How much frustration a ferromagnet on a modulated diamond lattice survives, J = (−1, −0.25, J₃, −1)

Spins 1/2 sit on an infinite diamond lattice with a periodic pattern of couplings. Its 3D cell has six sites (A1 to A4, B1, B2), and A3(0,−1,0) is A3 shifted by (0,−1,0) cells. Each cell's twelve bonds form four symmetry classes:
class 1, J₁ = −1: A1–A3, A2–A4 (making dimers)
class 2, J₂ = −0.25: A1–A3(0,−1,0), A2–A4(−1,0,0) (making dimers)
class 3, J₃ > 0: A1–B1, A2–B1(0,−1,0), A3–B2, A4–B2(0,0,1) (making three-site paths)
class 4, J₄ = −1: A1–B1(1,0,0), A2–B1, A3–B2(−1,0,0), A4–B2(0,−1,1) (making three-site paths)
H = Σ J Sᵢ·Sⱼ counts each bond once, with ħ = 1. Bound J₃*, the largest J₃ at which the fully polarized state is a ground state.

Bounds are rounded outwards (lower ones down, upper ones up). Gaps and percentages come from the printed bounds.

Let p₁, p₂, p₃, p₄ average the singlet projector Π = 1/4 − S·S by class. A cell's energy exceeds the polarized state's by 2p₁ + 0.5 p₂ − 4J₃p₃ + 4p₄. Three spins obey aΠ₁₂ + bΠ₂₃ ≥ Π₁₃/(1/a + 1/b) for a, b > 0, like conductances in series. The path A1–B1(1,0,0)–A2(1,0,0)–A4–A2–B1 spans a class-3 bond. Sharing each ferromagnetic coupling among that path's symmetry copies gives 1/2 to its one class-1 bond, 1/8 to its one class-2 bond and 1/3 to each of its three class-4 bonds. So J₃* ≥ 1/(2 + 8 + 3 × 3) = 1/19.

To test a magnon, tilt the spins by small angles proportional to u = 4, 7, 4, 7, 6, 6 on A1, A2, A3, A4, B1, B2, changing sign with each step along the second or third axis. A bond's Π is then proportional to (Δu)², and by class Σ(Δu)² is 0, 64, 2 × 2² + 2 × 13² = 346 and 2 × 1² + 2 × 2² = 10. So J₃* ≤ (0.25 × 64 + 10)/346 = 13/173 < 0.076.

This optimized state lies below the polarized one for J₃ over its entry, by interval arithmetic.
state | J₃* ≤
24 unentangled spins, repeated by (2,0,0) (0,2,0) (0,1,1), with p₃ = 0.32 | 0.077
A search for compact bound states of two, three or four magnons found none that beats one magnon.

Spread the coefficients of 2p₁ + 0.5 p₂ − 4J₃p₃ + 4p₄ over a cluster to make an operator W, perhaps with added terms whose weights cancel over equivalent places. If W ≥ 0, then summing its symmetry copies shows that no state lies below the polarized one, so J₃* ≥ J₃. Here are two of 6 clusters tried with tuned weights, each the best trade-off of bound and simplicity in its size range:
I, a hexagon: A1, B1, A2, A4, A2(1,0,0), B1(1,0,0)
II, a hexagon with six of its twelve neighbours and two further sites: A1, A3, B2, A4(0,0,−1), B2(0,−1,0), A3(0,−1,0), A2(0,0,−1), A3(1,−1,0), A3(1,0,0), B1(1,0,0), A1(1,0,0), B2(−1,−1,0), B2(−1,0,0), A4(−1,0,−1)
The table has the best J₃ at which a search by Newton's method certified each, to 0.001, with the number of free weights in brackets.
cluster | sites | equal weights | tuned weights | added pair terms | added four-site terms | gap relative to 0.076 | seconds
I | 6 | 0.052 | 0.052 (2) | none free | none free | 32% | 0.2
II | 14 | 0.017 | 0.057 (14) | 0.064 (44) | not run | 16% | 56

At J₃ = 0.052, number the sites of I from 1 to 6 and share out these weights evenly:
Π, class 1, total 2: 2 over 3–4
Π, class 2, total 0.5: 0.5 over 4–5
Π, class 3, total −0.208: −0.208 over 1–2
Π, class 4, total 4: 1.3 over 1–6; 1.3 over 2–3; 1.4 over 5–6
Interval Cholesky factorization proves W ≥ 0.0014 outside the polarized multiplet, where it vanishes, so J₃* ≥ 0.052.

The best lower bound is the table's entry for II with added pair terms, whose certificate isn't printed. So 0.064 ≤ J₃* ≤ 0.076. Cluster II closes 49% of the distance from 1/19 to 0.076. No state tried beats the single magnon's 0.076, but the bounds leave room for one.